The mixture A₂₀B₅ in a one-dimensional trap, with contact forces

20 bosons A of mass 1 and five bosons B of mass 1 move in ℝ, each with p²/2m + ½mx² (ħ = ω = 1). A pair at distance r has V = 0.1δ(r) for AA, V = −0.15δ(r) for AB and V = 0.1δ(r) for BB. E is the ground-state energy.

Bounds, including those on the pairs' levels, are rounded outwards (lower ones down, upper ones up). The gap and percentages come from the printed numbers.

The total mass is 20 + 5 = 25. Post's identity makes H − 1/2 a sum of pair terms ½wp² + ½kr² + V, with k = mm′/25 and w = (m + m′)²/(25mm′). For gδ(r) the lowest level is η√(wk), where 2Γ(¾ − η/2)/Γ(¼ − η/2) = −γ and γ = g/(w³k)^¼.
pair | number | k | w | √(wk) | γ | η | level ≥
AA | 190 | 1/25 | 4/25 | 0.08000 | 0.8839 | 0.8608 | 0.0688
AB | 100 | 1/25 | 4/25 | 0.08000 | −1.32583 | −0.7685 | −0.0615
BB | 10 | 1/25 | 4/25 | 0.08000 | 0.8839 | 0.8608 | 0.0688
So E ≥ 0.5 + 190 × 0.0688 − 100 × 0.0615 + 10 × 0.0688 = 8.1100.

The internal kinetic energy of A₂₀ and B₅ can be reshared, since any normalized mix of pᵢ − P/N, pⱼ − P′/N′ and two species' relative momentum is conjugate to r, with P and P′ their total momenta. A share s from N bosons of total mass M gives like pairs w = 4s/M, and n unlike pairs √w = Σ√(s(N − 1)²/Mn) + √((M + M′)²/25MM′n). A gives 0.462 (was 4/5) to AA and 0.538 (was 1/5) to AB; B gives 0.929 (was 4/5) to AB and 0.071 (was 1/5) to BB (30 ms to optimize).
pair | w, rounded down | √(wk) | γ | η | level ≥
AA | 0.462 × 1/5 ≥ 0.092400 | 0.06079 | 1.3342 | 0.9712 | 0.0590
AB | [√(0.538 × 361/2000) + √(0.929 × 4/125) + √(1/400)]² ≥ 0.28520 | 0.1068 | −0.85944 | −0.1845 | −0.0198
BB | 0.071 × 4/5 ≥ 0.056800 | 0.04767 | 1.922 | 1.0730 | 0.0511
Now E ≥ 0.5 + 190 × 0.0590 − 100 × 0.0198 + 10 × 0.0511 = 10.2410.

From above take exp(−½Σar²), with a = 0.026 for AA, 0.066 for AB and 0.021 for BB. A pair has ⟨r²⟩ = (1/2)R and ⟨δ⟩ = 1/√(πR), where R is its resistance in a network of conductances a. Modes within A have stiffness 20 × 0.026 + 5 × 0.066 = 0.85 and within B have stiffness 20 × 0.066 + 5 × 0.021 = 1.425. Energies are rounded up.
pair | R | (1/4)a(1/m + 1/m′) | (1/4)kR | ⟨V⟩ | all such pairs
AA | 2/0.85 ≈ 2.353 | 0.0130 | 0.0236 | 0.0368 | 13.9460
AB | (19/20)/0.85 + (4/5)/1.425 + 1/6.600 ≈ 1.831 | 0.0330 | 0.0184 | −0.0625 | −1.1100
BB | 2/1.425 ≈ 1.404 | 0.0105 | 0.0141 | 0.0477 | 0.7230
With the centre of mass, E ≤ 14.0590.

So 10.2410 ≤ E ≤ 14.0590. The gap 3.8180 is 28% of the trial state's Σ|⟨V⟩| = 13.7, and resharing closed 36% of Post's. Gaussians of the unrounded widths overshoot the reshared levels by totals of 2.1313 for AA, 1.4650 for AB and 0.2082 for BB, leaving 0.0135 for the trial state's extra kinetic energy and rounding. Whether E is above the free 12.5 stays open.

Changing only AB gives:
V for AB | A's share to AB | Post | reshared | upper
0.15δ(r) | 0.23 | 22.010 | 22.027 | 24.869
−0.075δ(r) | 0.37 | 14.350 | 14.728 | 17.038
−0.3δ(r) | 0.754 | −13.590 | −1.398 | 7.273